Partition function of an Ising spin glass on a 2×5 square grid

Spins σ = ±1 on sites a to j have H = −ΣJσσ′ over 13 bonds.
J = 1: af, bg, ch, de, di, ej, gh, ij
J = −1: ab, bc, cd, fg, hi
Bound ln Z at kT = 2.

Bounds are rounded outwards (lower ones down, upper ones up), and the gaps between them come from the printed numbers.

As a trial state, keep only the tree ab, af, cd, de, di, fg, gh, hi, ij. Correlations multiply along it, with t = tanh(1/2) = 0.4621, so the other bonds' J⟨σσ⟩ are: bc via afghid, −t⁷; bg via af, t³; ch via di, t³; ej via di, t³. Gibbs–Bogoliubov adds (3t³ − t⁷)/T to 10 ln 2 + 9 ln cosh(1/2), so ln Z ≥ 8.158. Retuning the tree's correlations gives 8.231, with di moving most, to 0.69.

If a random tree contains each bond with probability ρ, then H is the mean of tree models with couplings J/ρ, and convexity bounds ln Z from above. With the two trees
af, bc, bg, ch, de, di, fg, hi, ij
ab, af, bg, cd, ch, de, ej, gh, ij
equally likely, ln Z ≤ 10 ln 2 + 4 ln cosh(1) + 5 ln cosh(1/2) ≤ 9.268. Over all 209 spanning trees, ρ is the effective resistance: 11/19 on ch; 123/209 on bg, di; 149/209 on bc, cd, gh, hi; 153/209 on ab, af, de, ej, fg, ij. That gives 9.111.

Any n sites can hold Σρ ≤ n − 1, and within that limit the best ρ evens out |J|/ρ. The densest part is the whole graph, with Σ|J| = 13 for nine tree bonds. So ln Z ≤ 10 ln 2 + 9 ln cosh(13/18) ≤ 9.100, whatever the signs.

Splitting Z by the relative signs of some spins merges them into one, which feels the sum of their fields. Each line bounds one branch's ln Z with its own best ρ, after any constant ΣJσσ′/T among the merged spins.
b = h: field −a + 2g − i; 9 ln 2 + ln cosh(1) + 2 ln cosh(3/4) + 3 ln cosh(2/3) + 2 ln cosh(1/2) ≤ 8.0514
b = −h: field −a − 2c + i; 9 ln 2 + ln cosh(1) + 4 ln cosh(3/4) + 3 ln cosh(1/2) ≤ 8.0656
b = h = d: field −a − c + e + 2g; 8 ln 2 + ln cosh(1) + 2 ln cosh(3/4) + 4 ln cosh(1/2) ≤ 6.976
b = h = −d: field −a + c − e + 2g − 2i; 8 ln 2 + 2 ln cosh(1) + 4 ln cosh(3/4) + ln cosh(1/2) ≤ 7.566
b = −h = d: field −a − 3c + e + 2i; 8 ln 2 + ln cosh(3/2) + ln cosh(1) + 2 ln cosh(3/4) + 3 ln cosh(1/2) ≤ 7.712
b = −h = −d: field −a − c − e; 8 ln 2 + 7 ln cosh(1/2) ≤ 6.386
b = h = d = j: field −a − c + 2e + 2g + i; 7 ln 2 + 2 ln cosh(1) + 2 ln cosh(3/4) + 2 ln cosh(1/2) ≤ 6.4764
b = h = d = −j: field −a − c + 2g − i; 7 ln 2 + ln cosh(1) + 2 ln cosh(3/4) + 2 ln cosh(1/2) ≤ 6.0426
b = h = −d = j: field −a + c + 2g − i; 7 ln 2 + ln cosh(1) + 2 ln cosh(3/4) + 2 ln cosh(1/2) ≤ 6.0426
b = h = −d = −j: field −a + c − 2e + 2g − 3i; 7 ln 2 + ln cosh(3/2) + 2 ln cosh(1) + 2 ln cosh(3/4) + ln cosh(1/2) ≤ 7.2117
b = −h = d = j: field −a − 3c + 2e + 3i; 7 ln 2 + 2 ln cosh(3/2) + ln cosh(1) + 3 ln cosh(1/2) ≤ 7.3571
b = −h = d = −j: field −a − 3c + i; 7 ln 2 + ln cosh(3/2) + 4 ln cosh(1/2) ≤ 6.1880
b = −h = −d = j: field −a − c + i; 7 ln 2 + 5 ln cosh(1/2) ≤ 5.4527
b = −h = −d = −j: field −a − c − 2e − i; 7 ln 2 + ln cosh(1) + 5 ln cosh(1/2) ≤ 5.8864
The table sums Z over these branches and those of further splits, giving each its own retuned tree for the lower bound. The spins are picked greedily for the upper bound, in an untimed search. Gaps are relative to ln Z − 10 ln 2, which by enumeration is 1.638.
spins merged | ln Z ≥ | ln Z ≤ | gap | time
bh | 8.411 | 8.752 | 21% | 0.07 s
bhd | 8.483 | 8.671 | 11% | 0.09 s
bhdj | 8.533 | 8.612 | 4.8% | 0.1 s
bhdjf | 8.568 | 8.569 | 0.061% | 0.04 s

Of four rings of 4 bonds, bchg is frustrated. Enumeration gives the levels −11 (×4), −9 (×10), −7 (×34), −5 (×84), … and ln Z = 8.569. Bethe's choice ρ = 1 gives 8.493, which the bounds already show to be too low. At other temperatures, without branching, ln Z is bounded as follows.
T | tree ≥ | exact | reweighted ≤
8 | 7.00 | 7.03 | 7.08
4 | 7.22 | 7.34 | 7.51
1 | 12.55 | 12.83 | 14.19
1/2 | 23.38 | 23.43 | 26.73